Is the CCSD density matrix that of any state? FAlN⁻ with N–Al–F at 120°, (8e, 8o)

The model geometry is linear, with these bond lengths in Å: Al–N 1.69; Al–F 1.71. From there the angle N–Al–F is set to 120°. H is the Coulomb Hamiltonian of 8 electrons in the 8 natural orbitals of a ¹A′ CASSCF/cc-pVDZ solution, with 11 inner orbitals (9 a′, 2 a″) kept full. This finite model is defined by its integrals in double precision, and its lower bounds say nothing about the continuum.

Orbitals (Cs labels; main atomic weights; outer means beyond the valence shells):
1 (a′): mainly s; N 2s 82%, Al 3p 11%
2 (a′): mixed; N 2p 85%
3 (a″): π(Al–N); N 2p 69%, Al 3p 29%
4 (a′): in-plane π(Al–N); N 2p 39%, Al 3p 28%, Al 3s 28%
5 (a′): in-plane π*(Al–N); N 2p 57%, Al 3p 21%
6 (a″): π*(Al–N); Al 3p 58%, N 2p 30%, non-valence 10%
7 (a′): partly outer N p
8 (a′): partly outer

The determinant Φ with occupations |22220000⟩ lies at −395.7155 hartree. E is H's lowest singlet eigenvalue, in millihartree (mEh) from there, and −E will be called the correlation energy. Which positivity conditions do the CCSD moments break, and does that take the CCSD energy below E?

Energy bounds are rounded outwards (lower ones down, upper ones up), and the Hartree–Fock, MP2, CCSD and CCSD(T) energies towards E. The bounds' gaps, and the percentages that follow, come from the printed numbers.

⟨H⟩ is linear in the one- and two-electron density matrices (the moments), so its minimum under conditions that every state obeys is a lower bound, here certified in interval arithmetic. The minimizing moments are called the optimum. With annihilators a, occupations n = a†a and their total N, ⟨B†B⟩ ≥ 0 for any linear combination B of monomials aa (D), a†a† (Q) or a†a (G). For aaa (T1) or a†aa (T2), the three-electron terms cancel in ⟨B†B + BB†⟩ ≥ 0. The moments are spin-invariant, and obey the sum rules ⟨X(N − 8)⟩ = ⟨XS_z⟩ = 0 for X = 1 or a†a.

Full CI (924 ¹A′ functions) gives a state Ψ with the leading weights |22220000⟩ 0.829, |22202000⟩ 0.089, |22111100⟩ 0.023, |22020200⟩ 0.014, |21120110⟩ 0.0082, |20220020⟩ 0.0042. Ψ proves E ≤ −172.940 and is numerically exact, so a lower bound's gap to that is its own slack. MP2, CCSD (iterated from the CISD amplitudes) and CCSD(T) are floating-point values for the same H, on the restricted Hartree–Fock solution that Φ relaxes to. Its HOMO–LUMO gap is 0.37 hartree. In mEh from Φ, it lies at −9.532, MP2 at −155.791, CCSD at −166.257 and CCSD(T) at −173.170.

The CCSD moments are symmetrized matrix elements between its left (Λ) and right states. They obey the sum rules and give its energy, but since the two states differ, squares need not be positive. Like the optima, they are uncertified. In this selection, n with no arrow counts both spins, and S is an orbital's spin.
rounded mean of | Ψ | CCSD | DQG+T1+T2 | DQG
n₁ | 1.982 | 1.983 | 1.981 | 1.973
n₂ | 1.965 | 1.967 | 1.964 | 1.952
n₃ | 1.918 | 1.925 | 1.914 | 1.889
n₄ | 1.770 | 1.812 | 1.768 | 1.767
n₅ | 0.235 | 0.193 | 0.237 | 0.263
n₆ | 0.082 | 0.074 | 0.086 | 0.094
n₇ | 0.033 | 0.031 | 0.034 | 0.039
n₈ | 0.015 | 0.014 | 0.016 | 0.023
a†₅↑a†₅↓a₄↓a₄↑ | −0.289 | −0.263 | −0.288 | −0.289
a†₆↑a†₆↓a₃↓a₃↑ | −0.132 | −0.126 | −0.134 | −0.129
a†₇↑a†₇↓a₂↓a₂↑ | −0.073 | −0.072 | −0.074 | −0.079
S₃·S₆ | −0.016 | −0.015 | −0.016 | −0.020
S₅·S₆ | −0.016 | −0.017 | −0.017 | −0.025

An eigenvalue is the least value of a condition's mean square over B with coefficients of norm 1. For the CCSD moments:
condition | eigenvalue | its operator B
D | −0.0013 | 0.75 a₆↓a₆↑ − 0.60 a₅↓a₅↑ − 0.16 a₄↓a₄↑ + 0.12 a₇↓a₇↑ + 0.11 a₈↓a₈↑ + …
Q | −0.0016 | 0.80 a†₄↑a†₄↓ − 0.53 a†₃↑a†₃↓ + 0.21 a†₅↑a†₅↓ + …
G | −0.0019 | 0.44 a†₃↑a₆↑ + 0.44 a†₃↓a₆↓ − 0.42 a†₄↑a₅↑ − 0.42 a†₄↓a₅↓ − 0.25 a†₂↑a₇↑ + …
T1 | −0.00045 | 0.55 a₅↓a₅↑a₃↑ − 0.45 a₆↑a₅↓a₄↑ + 0.38 a₆↑a₅↑a₄↓ − 0.35 a₆↓a₆↑a₃↑ − 0.22 a₇↑a₆↓a₂↑ + …
T2 | −0.0039 | 0.44 n₅↑a₄↑ + 0.43 n₅↓a₄↑ − 0.33 a†₄↓a₅↓a₅↑ − 0.25 n₄↓a₄↑ + 0.22 a†₆↑a₅↑a₃↑ + …

CCSD violates D, for example on orbitals 2 [mixed], 4 [in-plane π(Al–N)], 5 [in-plane π*(Al–N)] and 7 [partly outer N p]. Take B₁ = a₄↑a₂↑ and B₂ = a₇↑a₅↑.
rounded mean of | Ψ | CCSD
B₁†B₁ = n₂↑n₄↑ | 0.87051 | 0.89028
B₂†B₂ = n₅↑n₇↑ | 0.00311 | 0.00048
B₁†B₂ = a†₂↑a†₄↑a₇↑a₅↑ | −0.02373 | −0.02427
In the last column the cross term's size exceeds the Cauchy–Schwarz limit √(0.89028×0.00048) = 0.02067. For B = B₁ + 28B₂, ⟨B†B⟩ = 0.89028 + 784×0.00048 − 56×0.02427 = −0.09252, against 1.97987 in Ψ.

CCSD violates Q, for example on orbitals 3 [π(Al–N)], 4 [in-plane π(Al–N)] and 5 [in-plane π*(Al–N)]. Take B₁ = a†₅↑a†₅↓, B₂ = a†₄↑a†₄↓ and B₃ = a†₃↑a†₃↓.
rounded mean of | Ψ | CCSD
B₁†B₁ = (1−n₅↑)(1−n₅↓) = 1 − n₅↑ − n₅↓ + n₅↑n₅↓ | 0.8665 | 0.8870
B₂†B₂ = (1−n₄↑)(1−n₄↓) = 1 − n₄↑ − n₄↓ + n₄↑n₄↓ | 0.0996 | 0.0776
B₃†B₃ = (1−n₃↑)(1−n₃↓) = 1 − n₃↑ − n₃↓ + n₃↑n₃↓ | 0.0210 | 0.0178
B₁†B₂ = a₅↓a₅↑a†₄↑a†₄↓ = a†₄↑a†₄↓a₅↓a₅↑ | −0.2892 | −0.2627
B₁†B₃ = a₅↓a₅↑a†₃↑a†₃↓ = a†₃↑a†₃↓a₅↓a₅↑ | −0.0299 | −0.0347
B₂†B₃ = a₄↓a₄↑a†₃↑a†₃↓ = a†₃↑a†₃↓a₄↓a₄↑ | 0.0122 | 0.0136
For B = 2B₁ + 7B₂ − B₃, the last column gives ⟨B†B⟩ = 4×0.8870 + 49×0.0776 + 0.0178 − 28×0.2627 + 4×0.0347 − 14×0.0136 = −0.0390, against 0.2186 in Ψ.

CCSD violates G, for example on orbitals 3 [π(Al–N)], 4 [in-plane π(Al–N)], 5 [in-plane π*(Al–N)] and 6 [π*(Al–N)]. Take B₁ = a†₆↑a₄↓, B₂ = a†₅↑a₃↓ and B₃ = a†₄↑a₆↓.
rounded mean of | Ψ | CCSD
B₁†B₁ = n₄↓(1−n₆↑) = n₄↓ − n₄↓n₆↑ | 0.85822 | 0.87753
B₂†B₂ = n₃↓(1−n₅↑) = n₃↓ − n₃↓n₅↑ | 0.85626 | 0.87531
B₃†B₃ = (1−n₄↑)n₆↓ = n₆↓ − n₄↑n₆↓ | 0.01460 | 0.00847
B₁†B₂ = a†₄↓a₆↑a†₅↑a₃↓ = −a†₄↓a†₅↑a₆↑a₃↓ | 0.00473 | 0.00555
B₁†B₃ = a†₄↓a₆↑a†₄↑a₆↓ = −a†₄↑a†₄↓a₆↓a₆↑ | 0.02367 | 0.02478
B₂†B₃ = a†₃↓a₅↑a†₄↑a₆↓ = a†₃↓a†₄↑a₆↓a₅↑ | 0.08782 | 0.08476
For B = B₁ + 3B₂ − 28B₃, the last column gives ⟨B†B⟩ = 0.87753 + 9×0.87531 + 784×0.00847 + 6×0.00555 − 56×0.02478 − 168×0.08476 = −0.19826, against 3.96006 in Ψ.

The lower bounds L are:
conditions | L | gap over −E | seconds
DQ | −1202.549 | 595% | 0.2
DQG | −193.560 | 12% | 0.3
DQG+T1 | −183.018 | 5.8% | 0.6
DQG+T1+T2 | −174.241 | 0.75% | 5.0
Each comes with an identity ⟨H⟩ − L = a sum of squares, which holds for any moments that obey the sum rules. Split by condition, the certificates found give, in mEh:
certificate | moments | D | Q | G | T1 | T2 | rounding | ⟨H⟩ − L
DQ | Ψ | 455.786 | 573.822 | – | – | – | 0.001 | 1029.609
DQ | CCSD | 453.600 | 582.692 | – | – | – | 0.000 | 1036.292
DQG | Ψ | 2.496 | 3.065 | 15.058 | – | – | 0.001 | 20.620
DQG | CCSD | 2.410 | 3.595 | 21.298 | – | – | 0.000 | 27.303
DQG+T1 | Ψ | 0.712 | 0.696 | 3.953 | 4.716 | – | 0.001 | 10.078
DQG+T1 | CCSD | 0.471 | 0.819 | 10.565 | 4.906 | – | 0.000 | 16.761
DQG+T1+T2 | Ψ | 0.000 | 0.028 | 0.366 | 0.011 | 0.896 | 0.000 | 1.301
DQG+T1+T2 | CCSD | 0.000 | 0.117 | 3.252 | 0.012 | 4.603 | 0.000 | 7.984

CCSD is at least 6.683 mEh above E (about 3.9% of −E), although no state has its moments. CCSD(T) lies within the last pair of printed bounds, which do not say on which side of E it is. MP2 is at least 17.149 mEh above E (about 9.9% of −E).